The ground-state spin of Cr₁₂ as a cubane inside an eight-membered ring

All 12 sites are Cr³⁺ (s = 3/2). H = Σ J Sᵢ·Sⱼ over 26 bonds (model values, cm⁻¹):
J = 16 on 1–5, 1–6, 1–12, 2–6, 2–7, 2–8, 3–8, 3–9, 3–10, 4–10, 4–11, 4–12, 6–7, 7–8, 10–11, 11–12
J = 8 on 1–2, 1–3, 1–4, 2–3, 2–4, 3–4
J = 6 on 5–6, 5–12, 8–9, 9–10
Without diagonalizing, which total spin from 0 to 18 has the least energy E(S)? M is the total Sᶻ.

Bounds are rounded outwards (lower ones down, upper ones up). Differences and the percentage come from the printed bounds.

Lieb–Mattis fails on the loop 1–2–3–1, with its 3 antiferromagnetic bonds. A best collinear state turns 3, 4, 5, 6, 8, 11 down and frustrates 1–2, 1–12, 2–7, 3–4, 3–8, 4–11, 5–6, 9–10, for an energy −738 + 2×207 = −324 and |M| = 0.

S(A) sums the spins on the sites A, and a ⊗ b → c gives the sizes of two spins and of their sum. In a coupled state Sᵢ acts as gᵢS(A) (projection theorem), with g = 1 at first. Joining A to B adds the energy K times the product S(A)·S(B), where K = Σ J gᵢgⱼ over the bonds between them:
  Align S(1,2) to 3: g = 1/2, inner bonds 8×2.25 = 18.
  Align S(4,5) to 3: g = 1/2.
  Align S(6,8) to 3: g = 1/2.
  Align S(10,12) to 3: g = 1/2.
  S(6,8) with S₇, 3 ⊗ 3/2 → 3/2: product (3.75 − 12 − 3.75)/2 = −6, K = 2×16×(1/2) = 16, energy −96; g scales by (12 − 6)/3.75 = 8/5 and −3/5.
  S(1,2) with S(6,7,8), 3 ⊗ 3/2 → 3/2: product (3.75 − 12 − 3.75)/2 = −6, K = 3×16×(1/2)×(4/5) + 16×(−3/5)×(1/2) = 14.4, energy −86.4; g scales by (12 − 6)/3.75 = 8/5 and −3/5.
  S(1,2,6,7,8) with S(4,5), 3/2 ⊗ 3 → 3/2: product (3.75 − 3.75 − 12)/2 = −6, K = 2×8×(1/2)×(4/5) + 16×(1/2)×(4/5) + 6×(−12/25)×(1/2) = 11.36, energy −68.16; g scales by (3.75 − 6)/3.75 = −3/5 and 8/5.
  S(10,12) with S₁₁, 3 ⊗ 3/2 → 3/2: product (3.75 − 12 − 3.75)/2 = −6, K = 2×16×(1/2) = 16, energy −96; g scales by (12 − 6)/3.75 = 8/5 and −3/5.
  S(1,2,4…8) with S₃, 3/2 ⊗ 3/2 → 3: product (12 − 3.75 − 3.75)/2 = 2.25, K = 2×8×(−12/25) + 8×(4/5) + 16×(36/125) = 3.328, energy 7.488; g scales by 1/2 and 1/2.
  S₉ with S(10,11,12), 3/2 ⊗ 3/2 → 3: product (12 − 3.75 − 3.75)/2 = 2.25, K = 6×(4/5) = 4.8, energy 10.8; g scales by 1/2 and 1/2.
  S(1…8) with S(9,10,11,12), 3 ⊗ 3 → 0: product (0 − 12 − 12)/2 = −12, K = 16×(−6/25)×(2/5) + 16×(1/2)×(1/2) + 16×(2/5)×(1/2) + 2×16×(2/5)×(2/5) + 16×(−3/10)×(2/5) + 6×(2/5)×(2/5) + 6×(18/125)×(1/2) = 10.256, energy −123.072.
So min E ≤ 18 − 2×96 − 86.4 − 68.16 + 7.488 + 10.8 − 123.072 = −433.344, with S = 0. A matrix-product state certifies E(0) ≤ −469.92. Any sector with a lower bound above that is out.

Split H − 64M into solvable pieces, whose minima add up to a lower bound. M′ is a piece's own M:
  5 S₁·S₃ − 2M′ is least at 3/2 ⊗ 3/2 → 0: 5×(−3.75) − 2×0 = −18.75
  7 S₂·S₄ − 6M′ is least at 3/2 ⊗ 3/2 → 0: 7×(−3.75) − 6×0 = −26.25
  7 S₆·S₇ − 14M′ is least at 3/2 ⊗ 3/2 → 1: 7×(−2.75) − 14×1 = −33.25; likewise S₇·S₈, S₁₀·S₁₁ and S₁₁·S₁₂
  2 S₁·S(5,6) − 5M′ is least at 3/2 ⊗ 3 → 3/2: 2×(−6) − 5×(3/2) = −19.5; likewise S₁·S(5,12), S₃·S(8,9) and S₃·S(9,10)
  S₁·S(3,6,12) is least at 3/2 ⊗ 9/2 → 3: −8.25; likewise S₃·S(1,8,10)
  3.5 S(1,2,6)² − 10.5M′ is least at spin 1/2: 3.5×0.75 − 10.5×(1/2) = −2.625; likewise S(1,4,12)², S(2,3,8)² and S(3,4,10)²
  3 S(1,5,6)² − 15M′ is least at spin 3/2: 3×3.75 − 15×(3/2) = −11.25; likewise S(1,5,12)², S(3,8,9)² and S(3,9,10)²
  4 S(2,6,7)² − 16.5M′ is least at spin 3/2: 4×3.75 − 16.5×(3/2) = −9.75; likewise S(2,7,8)², S(4,10,11)² and S(4,11,12)²
  0.5 S(1,2,3,4)² − M′ is least at spin 0: 0.5×0 − 1×0 = 0
  S(2,7)·S(6,8) − 3M′ is least at 3 ⊗ 3 → 2: −9 − 3×2 = −15; likewise S(4,11)·S(10,12)
Bonds in several pieces get their full J: 7 + 1 = 8 on 1–2, 2–4; 5 + 3×1 = 8 on 1–3; 2×6 + 2×2 = 16 on 1–5; 7 + 6 + 2 + 1 = 16 on 1–6; 8 + 7 + 1 = 16 on 2–6, 6–7; 2×8 = 16 on 2–7 (and bonds equivalent by symmetry). The pieces' fields total 2×15 + 2×10.5 + 2×5 + 2 + 1 = 64 on 1, 3; 2×16.5 + 2×10.5 + 6 + 3 + 1 = 64 on 2, 4; 2×15 + 2×5 = 40 on 5, 9; 16.5 + 15 + 14 + 10.5 + 5 + 3 = 64 on 6, 8, 10, 12; 2×16.5 + 2×14 + 3 = 64 on 7, 11. The field missing on single spins costs at most 2×24×(3/2) = 72. Subtract the squares' s(s+1) terms, 480. The sum is −18.75 − 26.25 − 4×33.25 − 4×19.5 − 2×8.25 − 4×2.625 − 4×11.25 − 4×9.75 − 2×15 − 72 − 480 = −949, so at M = S, E(S) ≥ −949 + 64S. That reaches −469.92 at S ≈ 7.49, and excludes S ≥ 8.

A moment bound minimizes ⟨H⟩ requiring only ⟨O†O⟩ ≥ 0 for spin polynomials O of a given degree, and that S² acts as S(S+1) in the moments used. Optimality adds two facts about a sector's lowest state: ⟨[H, Sᵢ·Sⱼ×Sₖ]⟩ = 0, and ⟨[O, [H, O]]⟩ ≥ 0 for O = Σ c Sᵢ·Sⱼ. Certified bounds on E(S) (costs are for S = 0), with a dash where one wasn't run:
S | multiplets | degree 1 (23 moments, <0.1 s) ≥ | degree 2 (630, 0.7 s) ≥ | + optimality (630, 1 s) ≥ | trial ≤
0 | 52,844 | −598.95 | −485.00 | −482.73 | −469.92
1 | 149,226 | −596.76 | −484.44 | −482.12 | −468.45
2 | 220,286 | −591.05 | −480.83 | −478.34 | −466.41
3 | 256,816 | −582.38 | −469.88 | −467.02 | –
4 | 258,192 | −570.04 | −449.82 | – | –
5 | 231,308 | −547.68 | −421.41 | – | –
6 | 187,396 | −515.99 | −384.79 | – | –
7 | 138,216 | −476.18 | −339.91 | – | –
The spins not listed are already excluded.

Degree 1 removes none; degree 2 removes S = 3 to 7; optimality removes none. E(0) is enclosed to 12.81 cm⁻¹ (2.7% of 469.92). The bounds don't decide among S = 0, 1 and 2. The trial energy for S = 1 is 1.47 cm⁻¹ above that for 0, and E(1) is enclosed to 13.67.

Uncertified, symmetrized ⟨Sᵢ·Sⱼ⟩ at S = 0 in the last relaxation (trial state in brackets), for one bond of each symmetry class: 0.02 (0.10) on 1–2, −0.95 (−0.93) on 1–3, −2.79 (−3.05) on 1–5, −1.62 (−1.30) on 1–6, −2.30 (−2.17) on 2–4, −1.95 (−2.29) on 2–6, 0.34 (1.05) on 2–7, 0.45 (0.60) on 5–6, −2.52 (−2.64) on 6–7.